Bosons with three-body repulsion on the Union Jack lattice at filling 1

Each site of the infinite Union Jack lattice (a square lattice of A sites, with a B site in every square joined to its corners) holds any number of bosons, n = b†b. An A site (1/2 of all) has 4 square bonds and 4 diagonal bonds, and a B site has 4 diagonal bonds.
H = −Σ_square K_ij − ½ Σ_diagonal K_ij + Σ u_i, with K_ij = b_i†b_j + h.c. and u = 2n(n − 1) + (8/3)n(n − 1)(n − 2).
Bound e, the lowest energy per site at mean density ⟨n⟩ = 1.

Bounds and percentage ranges are rounded outwards (lower ends down, upper ends up). Gaps and other percentages come from the printed numbers.

Anderson's bound writes H as a sum of overlapping cluster Hamiltonians h, each at least its lowest level. A chemical potential handles the density: replacing u by v = u + 0.6n shifts e by 0.6. Each h conserves N = Σ n, so small N can be diagonalized (levels at or near the minimum are rounded down, to certified floors). For the tail of large N, h is bounded by a sum of one-site floors, since ±K_ij ≤ n_i + n_j.
A square bond has h = −K₁₂ + (1/6)(v₁ + v₂). On |1, 1⟩, |2, 0⟩ (symmetrized) it is [0.2, −2; −2, 13/15]. For N = 0…4 the lowest levels are 0, −0.9, −1.494, −1.4975, −0.519. For whole n the floor is (4/9)n³ − n² − (31/90)n ≥ 3n − 107/15 on each end, so h ≥ 3N − 214/15, which is at least 0.7333 from N = 5 on.
A diagonal bond, from A to B, has h = −½K₁₂ + (1/12)v₁ + ¼v₂. On |0, 2⟩, |1, 1⟩, |2, 0⟩ it is [1.3, −½√2, 0; −½√2, 0.2, −½√2; 0, −½√2, 13/30]. For N = 0…3 the lowest levels are 0, −0.402, −0.5674, −0.32. For whole n the floor is (2/9)n³ − 0.5n² − (31/180)n ≥ 0.7n − 59/30 on A and (2/3)n³ − 1.5n² + (29/60)n ≥ 0.7n − 1.1 on B, so h ≥ 0.7N − 46/15, which is at least −0.2667 from N = 4 on.
So e ≥ −0.6 − 1.4975 + 2 × (−0.5674) ≥ −3.233.

For the star of bonds around an A site, let h be 0.69u − 0.18n at the centre, plus the mean of 0.31u + 0.02n − 2K over its 4 square neighbours, plus the mean of u − 0.16n − 2K over its 4 diagonal neighbours. For N = 0…13 the lowest levels are 0, −1.515, −2.554, −3.346, −3.976, −4.482, −4.881, −5.181, −5.386, −5.4911, −5.4913, −5.376, −5.131, −4.738, and none is below −4.179 from there to N = 20. For whole n the floor is 1.84n³ − 4.14n² − 1.88n ≥ 1.4n − 8.4 on the centre, (31/150)n³ − 0.465n² − (71/300)n ≥ 1.4n − 3.515 on each of 4 tips and (2/3)n³ − 1.5n² + (22/75)n ≥ 1.4n − 2.88 on each of 4 tips, so h ≥ 1.4N − 33.98, which is at least −4.58 from N = 21 on. The stars add up to H with u replaced by u − 0.16n, so e ≥ 0.16 + 1/2 × (−5.4913) ≥ −2.586.

Trial states bound e from above. The best Gutzwiller product of one-site states that was found has probabilities P(0), P(1), … ≈ 0.178, 0.510, 0.291, 0.021, <0.001, … with |⟨b⟩| = 0.99 on A, and 0.285, 0.589, 0.124, 0.002, <0.001, … with |⟨b⟩| = 0.82 on B. From its unrounded amplitudes, on-site energy 1.1669 and hopping −3.5636 give e ≤ −2.396. Products of clusters of 2 and 1 sites, holding 1/4 of the square bonds, give −2.404. Those of 3 and 1 sites, holding 1/4 of the square bonds and 1/4 of the diagonal bonds, give −2.410. Those of 4 sites, holding 1/4 of the square bonds and 1/2 of the diagonal bonds, give −2.417.

In the table, a cluster's bonds first have equal weights within a class, each with its share of its ends. Then each u, n and bond gets its own weight. The chemical potential is optimized for every entry. Sectors up to the listed N (lower for a row's smaller clusters) are certified one by one, on symmetric states, which hold the lowest level by Perron–Frobenius. Gaps from the reweighted bounds to −2.417 are relative to T = 3.57, the size of the hopping energy in the cluster product.
clusters | sites | N ≤ | states in the largest sector | e ≥ (equal) | e ≥ (reweighted) | gap | seconds
bonds | 2, 2 | 24 | 25 | −3.231 | −3.176 | 21% | 0.4
triangles | 3 | 8 | 25 | −2.936 | −2.936 | 15% | 0.1
two triangles on one bond | 4, 4 | 10 | 161 | −2.819 | −2.780 | 10% | 0.6
stars | 9, 5 | 22 | 46653 | −2.621 | −2.586 | 4.7% | 57

Once averaged over the lattice's symmetries, a state has the same ⟨n⟩, ⟨u⟩ and ⟨K⟩ throughout each class, and reweighting exploits that. The optimum of the equally weighted stars has these uncertified averages (leaving out a cluster whose bonds' best weights are nearly 0, where any missing share lies):
part | averages | its best share of the class's u or K
α: 1 A site of degree 8 | ⟨n⟩ = 1.17, ⟨u⟩ = 1.78 | 0.69
β: 4 A sites of degree 1 | ⟨n⟩ = 1.17, ⟨u⟩ = 1.71 | 0.31
γ: 4 B sites of degree 1 | ⟨n⟩ = 0.79, ⟨u⟩ = 0.41 | 0.99
4 square bonds α–β | ⟨K⟩ = 2.05 | 1.00
4 diagonal bonds α–γ | ⟨K⟩ = 1.61 | 0.99
After reweighting, ⟨u⟩ = 1.74 on A sites, ⟨u⟩ = 0.48 on B sites, ⟨K⟩ = 2.03 on square bonds and ⟨K⟩ = 1.66 on diagonal bonds. Leaving the weights of n, of u or of the bonds unoptimized gives −2.590, −2.618 or −2.615. With all weights free, also making equivalent sites agree on every P(n) up to n = 4 adds nothing visible. Thus −2.586 ≤ e ≤ −2.417, and the Gutzwiller bound is too high by 0.58% to 5.4% of T.

With the hopping scaled by s, using reweighted two triangles on one bond:
s | e ≥ | Gutzwiller e ≤ | its largest |⟨b⟩|
1/4 | −0.272 | −0.122 | 0.76
1/2 | −0.982 | −0.747 | 0.90
3/4 | −1.846 | −1.533 | 0.95
5/4 | −3.759 | −3.309 | 1.01
3/2 | −4.772 | −4.259 | 1.04
2 | −6.867 | −6.237 | 1.07
As e is concave in s, the true hopping energy at s = 1 is at least (−6.867 + 2.417)/1 = −4.45 and at most (−2.417 + 0.982)/0.5 = −2.87.